An angle-dependent inverse-square term in two dimensions

(a) In polar coordinates in two dimensions, let K = −∇² − 2/r + V(θ)/r² with V = 1 − (1/2) cos θ − (1/4) cos 2θ (ħ²/2m = 1). Decide whether K is bounded below, and if so enclose its lowest energy E₀.
(b) As in (a), with V = 1 − (1/2) cos θ − (1/2) cos 2θ.
(c) As in (a), with V = 1 − (1/2) cos θ − cos 2θ.

Bounds are rounded outwards (lower ones down, upper ones up). Gaps and percentages come from the rounded numbers as printed.

(a) Let Λ be the lowest level of the angular operator H = −d²/dθ² + V. The radial problem has Λ/r², so by Hardy's inequality K is bounded below if Λ > 0, and not if Λ < 0. The ground state of H has no node, so work among states even in θ. With c = cos θ ∈ [−1, 1], V = −c²/2 − c/2 + 5/4.

For real W(θ), integrating ‖ψ′ + Wψ‖² by parts gives H = A†A + U, with A = d/dθ + W and U = V + W′ − W². As A†A ≥ 0, Λ ≥ inf U, and a number lies under U if the difference can be written with no negative term. With W = (bc + a) sin θ, U = b²c⁴ + 2abc³ + (a² − b² + 2b − 1/2)c² + (−2ab + a − 1/2)c − a² − b + 5/4, and inf U is largest near a = 0.507 and b = 0.0961. For W = (c/10 + 1/2) sin θ,
  W′ = c²/5 + c/2 − 1/10 and W² = −c⁴/100 − c³/10 − 6c²/25 + c/10 + 1/4
  U = c⁴/100 + c³/10 − 3c²/50 − c/10 + 9/10
  U − 5/6 = c⁴/100 + c³/10 − 3c²/50 − c/10 + 1/15 = (c − 3/4)²[(c + 1)(c/100 + 21/200) + 3/1600] + (503/76800 − 7c/1600) ≥ 0
so Λ ≥ 5/6 > 0.83333.

Take ψ = 1 + 3c/5 + c²/5, so that ψ′ = (−2c/5 − 3/5) sin θ. Averaging over the normalized measure, ⟨cⁿ⁺²⟩/⟨cⁿ⟩ = (n + 1)/(n + 2) and odd moments vanish, so ⟨c²⟩ = 1/2, ⟨c⁴⟩ = 3/8 and ⟨c⁶⟩ = 5/16. Then
  norm = ⟨c⁴/25 + 6c³/25 + 19c²/25 + 6c/5 + 1⟩ = 3/200 + 19/50 + 1 = 279/200
  kinetic = ⟨−4c⁴/25 − 12c³/25 − c²/5 + 12c/25 + 9/25⟩ = −3/50 − 1/10 + 9/25 = 1/5
  potential = ⟨−c⁶/50 − 7c⁵/50 − 9c⁴/20 − 17c³/25 − 3c²/20 + c + 5/4⟩ = −1/160 − 27/160 − 3/40 + 5/4 = 1
and Λ ≤ (1/5 + 1)/(279/200) = 80/93 < 0.86022.

So K is bounded below. Its Friedrichs extension has E₀ = −4/(1 + 2√Λ)², which increases with Λ: E₀ ≥ −4/(1 + 2√(5/6))² = −4/(1 + √30/3)² > −0.50096 and E₀ ≤ −4/(1 + 2√(80/93))² < −0.49075.

So −0.50096 ≤ E₀ ≤ −0.49075, a gap of 2.1% of the binding energy. Numerically (uncertified) E₀ ≈ −0.491042. On the same scale the lower bound misses it by 2.0%, and the upper by 0.059%.

(b) With c = cos θ ∈ [−1, 1], V = −c² − c/2 + 3/2.

With W = (bc + a) sin θ, U = b²c⁴ + 2abc³ + (a² − b² + 2b − 1)c² + (−2ab + a − 1/2)c − a² − b + 3/2, and inf U is largest near a = 0.519 and b = 0.274. For W = (3c/10 + 1/2) sin θ,
  W′ = 3c²/5 + c/2 − 3/10 and W² = −9c⁴/100 − 3c³/10 − 4c²/25 + 3c/10 + 1/4
  U = 9c⁴/100 + 3c³/10 − 6c²/25 − 3c/10 + 19/20
  U − 37/50 = (c − 3/4)²[(c + 1)(9c/100 + 69/200) + 27/1600] + (33/5120 − 3c/1600) ≥ 0
so Λ ≥ 37/50 = 0.74.

Take ψ = 1 + 2c/3 + c²/3, so that ψ′ = (−2c/3 − 2/3) sin θ. Averaging over the normalized measure, ⟨cⁿ⁺²⟩/⟨cⁿ⟩ = (n + 1)/(n + 2) and odd moments vanish, so ⟨c²⟩ = 1/2, ⟨c⁴⟩ = 3/8 and ⟨c⁶⟩ = 5/16. Then
  norm = ⟨c⁴/9 + 4c³/9 + 10c²/9 + 4c/3 + 1⟩ = 1/24 + 5/9 + 1 = 115/72
  kinetic = ⟨−4c⁴/9 − 8c³/9 + 8c/9 + 4/9⟩ = −1/6 + 4/9 = 5/18
  potential = ⟨−c⁶/9 − c⁵/2 − 7c⁴/6 − 11c³/9 + 3c/2 + 3/2⟩ = −5/144 − 7/16 + 3/2 = 37/36
and Λ ≤ (5/18 + 37/36)/(115/72) = 94/115 < 0.8174.

So K is bounded below. Its Friedrichs extension has E₀ = −4/(1 + 2√Λ)², which increases with Λ: E₀ ≥ −4/(1 + 2√(37/50))² = −4/(1 + √74/5)² > −0.5405 and E₀ ≤ −4/(1 + 2√(94/115))² < −0.5072.

So −0.5405 ≤ E₀ ≤ −0.5072, a gap of 6.6% of the binding energy. Numerically (uncertified) E₀ ≈ −0.50796. On the same scale the lower bound misses it by 6.4%, and the upper by 0.15%.

(c) With c = cos θ ∈ [−1, 1], V = −2c² − c/2 + 2.

With W = (bc + a) sin θ, U = b²c⁴ + 2abc³ + (a² − b² + 2b − 2)c² + (−2ab + a − 1/2)c − a² − b + 2, and inf U is largest near a = 0.536 and b = 0.585. For W = (5c/8 + 1/2) sin θ,
  W′ = 5c²/4 + c/2 − 5/8 and W² = −25c⁴/64 − 5c³/8 + 9c²/64 + 5c/8 + 1/4
  U = 25c⁴/64 + 5c³/8 − 57c²/64 − 5c/8 + 9/8
  U − 21/40 = 25c⁴/64 + 5c³/8 − 57c²/64 − 5c/8 + 3/5 = (c − 4/5)²(c + 1)(25c/64 + 55/64) + (1/20)(1 − c) ≥ 0
so Λ ≥ 21/40 = 0.525.

Take ψ = 1 + c + 2c²/3, so that ψ′ = (−4c/3 − 1) sin θ. Averaging over the normalized measure, ⟨cⁿ⁺²⟩/⟨cⁿ⟩ = (n + 1)/(n + 2) and odd moments vanish, so ⟨c²⟩ = 1/2, ⟨c⁴⟩ = 3/8 and ⟨c⁶⟩ = 5/16. Then
  norm = ⟨4c⁴/9 + 4c³/3 + 7c²/3 + 2c + 1⟩ = 1/6 + 7/6 + 1 = 7/3
  kinetic = ⟨−16c⁴/9 − 8c³/3 + 7c²/9 + 8c/3 + 1⟩ = −2/3 + 7/18 + 1 = 13/18
  potential = ⟨−8c⁶/9 − 26c⁵/9 − 40c⁴/9 − 5c³/2 + 5c²/3 + 7c/2 + 2⟩ = −5/18 − 5/3 + 5/6 + 2 = 8/9
and Λ ≤ (13/18 + 8/9)/(7/3) = 29/42 < 0.6905.

So K is bounded below. Its Friedrichs extension has E₀ = −4/(1 + 2√Λ)², which increases with Λ: E₀ ≥ −4/(1 + 2√(21/40))² > −0.6669 and E₀ ≤ −4/(1 + 2√(29/42))² < −0.5645.

So −0.6669 ≤ E₀ ≤ −0.5645, a gap of 18% of the binding energy. Numerically (uncertified) E₀ ≈ −0.56959. On the same scale the lower bound misses it by 17%, and the upper by 0.89%.